One qubit and two modes with transverse coupling

With Pauli matrices X, Y, Z and untruncated oscillators a and b, in units of a's quantum,
H = 1.5Z + a†a + b†b + 0.6X(a + a†) + X(b + b†).
Bound the ground energy E from below, by sums of squares and by constraints on the ground state's moments.

Bounds are rounded outwards (lower ones down, upper ones up). Gaps and percentages come from the printed numbers, unless stated otherwise.

H is real and commutes with Z(−1)^(a†a + b†b). A Ritz state with up to 12 quanta gives E ≤ −1.979969, which is S ≈ 0.480 below the uncoupled level at −1.500. Dropping the squares A†A with A = 0.6X + a and A†A with A = X + b leaves −1.36 + 1.5Z, so E ≥ −2.8600, a gap of 1.8 S.

Any other squares A†A may be dropped too, if what remains acts on the qubit alone. Letting A combine a, a†, b, b† and qubit operators of the same symmetry gives −2.1017, closing 86% of that gap. Further terms in A, the best pair first:
Zb and Zb†: −2.0240, 95% closed (in their place, the pair with Za would reach about −2.0588).
Za and Za†: −2.0134, 96% closed.

Pruned and rounded, such a certificate is H = R + Σ Qᵢⱼvᵢ†vⱼ, with Q positive semidefinite and given by its lower triangle:
v = (X, iY, a, a†, b, b†, Zb, Zb†),
Q = [1.05; −0.79, 0.86; 0.45, −0.15, 0.95; 0.15, −0.15, 0, 0.05; 0.35, −0.13, −0.04, 0, 0.45; 0.11, −0.11, 0, 0.04, −0.01, 0.04; −0.13, 0.38, 0.05, −0.01, 0.04, 0, 0.45; −0.15, 0.16, 0.01, −0.05, 0, −0.04, 0.01, 0.06].
Expanding reproduces H's terms with oscillators, for example:
Xa: 0.45 + 0.15 = 0.6
Xb: 0.35 + 0.11 + 0.38 + 0.16 = 1
a†a: 0.95 + 0.05 = 1
b†b: 0.45 + 0.04 + 0.45 + 0.06 = 1
iYa: 0.15 − 0.15 = 0
iYb: 0.13 − 0.15 + 0.13 − 0.11 = 0
b†a: −0.04 + 0.04 = 0
b²: −0.01 + 0.01 = 0
Zab: 0.01 − 0.01 = 0
Zb†a: 0.05 − 0.05 = 0
What remains is R = −2.06, so E ≥ −2.06. This short version closes 91% of the first gap.

Allowing every A that is linear in the oscillators is the same as minimizing ⟨H⟩ over moments of degree 2 with all ⟨A†A⟩ ≥ 0, and gives −2.0134. An eigenstate also has ⟨[H, O]⟩ = 0, which that optimum violates. Of the most violated cases, these four gain most, with shares from unrounded bounds:
[H, Xb] = −1 − Xb + 3iYb has the mean 0.099. Imposed alone, it closes 14% of what is left.
[H, Xa] = −0.6 − Xa + 3iYa has the mean 0.059. Imposed alone, it closes 3.7% of what is left.
[H, iYb] = −Z + 3Xb − iYb − 1.2(Zab + Za†b) − 2(Zb² + Zb†b) has the mean 0.099. Imposed alone, it closes 1.4% of what is left.
[H, iYa] = −0.6Z + 3Xa − iYa − 1.2(Za² + Za†a) − 2(Zab + Zb†a) has the mean 0.059. Imposed alone, it closes under 1% of what is left.
A ground state has ⟨O†[H, O]⟩ ≥ 0 as well, since O cannot lower its energy. The cases that limit the fourth moments are
O = a²: ⟨1.2Xa†²a + 2a†²a²⟩ ≤ 0.
O = ab: ⟨Xa†b†a + 0.6Xa†b†b + 2a†b†ab⟩ ≤ 0.
O = b²: ⟨2Xb†²b + 2b†²b²⟩ ≤ 0.

In the table O runs over the products whose commutator fits the degree, and ⟨Oᵢ†[H, Oⱼ]⟩ is a positive matrix.
constraints | moments | lower bound | gap/S | time
degree 2: squares | 17 | −2.0134 | 0.070 | 10 ms
and [H, O] | 17 | −1.9883 | 0.017 | 10 ms
and O†[H, O] | 17 | −1.9883 | 0.017 | 20 ms
degree 4: squares alone | 75 | −2.0134 | 0.070 | 50 ms
and O†[H, O] for O = a², ab, b² | 75 | −1.9824 | 0.0051 | 40 ms
and [H, O] | 75 | −1.98077 | 0.0017 | 50 ms
and O†[H, O] | 75 | −1.980041 | 1.5e-4 | 90 ms
Squares of degree 4 alone gain nothing, as their quartic terms cannot cancel. The solver's residuals are bounded with the ground state's ‖aᵏψ‖ ≤ 0.6ᵏ and ‖bᵏψ‖ ≤ 1, which follow from taking those powers for O. Maximizing ⟨H⟩ under the last row's constraints gives E ≤ −1.97983 with no trial state.

With ⟨H⟩ held below the Ritz bound, the sixth row encloses these moments of the equal mixture of ground states:
moment | first row's optimum (uncertified) | proved
⟨Z⟩ | −0.675 | [−0.716, −0.710]
⟨Xa⟩ | −0.355 | [−0.307, −0.302]
⟨Xb⟩ | −0.592 | [−0.511, −0.504]
⟨a²⟩ | 0.213 | [0.181, 0.184]
⟨a†a⟩ | 0.161 | [0.122, 0.126]
⟨b†b⟩ | 0.448 | [0.341, 0.349]